The one-dimensional soft-Coulomb model of [He–H–He–H]²⁺

Four electrons on a continuous line repel by w(r) = 1/√(r² + 2.25), in atomic units. Fixed nuclei of charges 2, 1, 2 and 1 at x = −3.75, −1.25, 1.25 and 3.75 attract each with v(x) = −2/√((x + 3.75)² + 2.25) − 1/√((x + 1.25)² + 2.25) − 2/√((x − 1.25)² + 2.25) − 1/√((x − 3.75)² + 2.25). E is the lowest singlet, and E′ the lowest triplet. Nuclear repulsion is not included.

Bounds, including those on v and orbital energies, are rounded outwards (lower ones down, upper ones up). Gaps come from the printed numbers.

Cutting the line at ±13 with Neumann conditions can only lower E, and v ≥ −0.497 outside. With one, two, three or four electrons out there, their repulsion dropped and the rest bounded as below, the energy is at least −5.408 − 0.497 = −5.905, −4.021 − 2 × 0.497 = −5.015, −2.214 − 3 × 0.497 = −3.705 or −4 × 0.497 = −1.988. So a lower bound for |x| < 13 holds on the whole line, up to −5.905.

At the nuclei, v(−3.75) = −4/3 − 1/√8.5 − 2/√27.25 − 1/√58.5 = −2.190, v(−1.25) = −2/√8.5 − 2/3 − 2/√8.5 − 1/√27.25 = −2.230, v(1.25) = −2/√27.25 − 1/√8.5 − 4/3 − 1/√8.5 = −2.402 and v(3.75) = −2/√58.5 − 1/√27.25 − 2/√8.5 − 2/3 = −1.806. Inside the cuts, orbitals 1 to 5 have energies of at least −2.214, −2.016, −1.752, −1.488, −1.225. Dropping w gives E ≥ −2 × 2.214 − 2 × 2.016 = −8.460.

A preliminary trial state gives E ≤ −6.44. Bazley's inequality w ≥ P[P(w + c)⁻¹P]⁻¹P − c holds for any projection P and shift c > 0. If P keeps the orbital products with energy under the cutoff −6.44 + 6c, all others stay at or above −6.44, and a finite matrix gives the bound. Projected singly, the pairs in the orbitals (1,1,2,2), even or odd under exchange, would trade means for harmonic means:
pair | number | ⟨w⟩ | 1/⟨1/(w + 0.02)⟩ − 0.02
(1,1) even | 1 | 0.468 | 0.414
(1,2) odd | 3 | 0.371 − 0.084 ≈ 0.287 | 0.258
(1,2) even | 1 | 0.371 + 0.084 ≈ 0.455 | 0.394
(2,2) even | 1 | 0.397 | 0.311
First order is about −8.460 + 0.468 + 3 × 0.287 + 0.455 + 0.397 ≈ −6.279. The cutoff −6.32 keeps 109 singlets and gives −6.445. The best trial state's main configurations in the first eight orbitals have these uncertified weights.
orbitals | energy | in that matrix's lowest state | in the best trial state
(1,1,2,2) | −2 × 2.214 − 2 × 2.016 = −8.460 | 0.7296 | 0.7275
(1,2,2,3) | −2.214 − 2 × 2.016 − 1.752 = −7.998 | 0.1317 | 0.1310
(1,1,2,4) | −2 × 2.214 − 2.016 − 1.488 = −7.932 | 0.0956 | 0.0967
(1,1,3,3) | −2 × 2.214 − 2 × 1.752 = −7.932 | 0.0095 | 0.0099
(1,1,2,3) | −2 × 2.214 − 2.016 − 1.752 = −8.196 | 0.0083 | 0.0081
(1,2,2,5) | −2.214 − 2 × 2.016 − 1.225 = −7.471 | 0.0049 | 0.0051
(1,2,2,4) | −2.214 − 2 × 2.016 − 1.488 = −7.734 | 0.0039 | 0.0041
all others | – | 0.0165 | 0.0176

Rayleigh–Ritz with walls at ±13 gives upper bounds, and gaps are relative to w's effect, 2.02.
c | cutoff | Neumann states | lower | upper | gap | time
0.02 | −6.32 | 109 | −6.4449 | −6.4412 | 0.18% | 60 ms
0.15 | −5.54 | 333 | −6.4427 | −6.4416 | 0.054% | 0.13 s
0.3 | −4.64 | 925 | −6.44209 | −6.44175 | 0.017% | 0.48 s
So −6.44209 ≤ E ≤ −6.44175. Removing electrons in turn (the least spin is lowest, by Lieb–Mattis) leaves [He–H–He–H]³⁺ in [−5.40691, −5.40685], costing 1.03484 to 1.03524, then [He–H–He–H]⁴⁺ in [−4.02058, −4.02057], costing 1.38627 to 1.38634, then [He–H–He–H]⁵⁺ in [−2.21385, −2.21384], costing 1.80672 to 1.80674.

The same method encloses the other state.
state | bound without w (inside the cuts) | main orbitals and weight | lower | upper | minus E
lowest triplet | −8.196 | (1,1,2,3), 74% | −6.26346 | −6.26311 | [0.17829, 0.17898]

Moving the four nuclei gives:
spacings | nuclear repulsion | that plus E | E′ − E
1.5, 1.5, 1.5 | 6w(1.5) + 5w(3) + 2w(4.5) = 4.7408 | [−2.80728, −2.80675] | [0.27152, 0.27345]
2, 2, 2 | 6w(2) + 5w(4) + 2w(6) = 3.8938 | [−3.05874, −3.05834] | [0.21805, 0.21939]
2.5, 2.5, 2.5 | 6w(2.5) + 5w(5) + 2w(7.5) = 3.277297 | [−3.16480, −3.16445] | [0.17829, 0.17898]
3, 3, 3 | 6w(3) + 5w(6) + 2w(9) = 2.8165 | [−3.20028, −3.19965] | [0.14917, 0.15075]
4, 4, 4 | 6w(4) + 5w(8) + 2w(12) = 2.1842 | [−3.1888, −3.1872] | [0.1060, 0.1091]
So along this path the total has a local minimum between (2.5, 2.5, 2.5) and (4, 4, 4).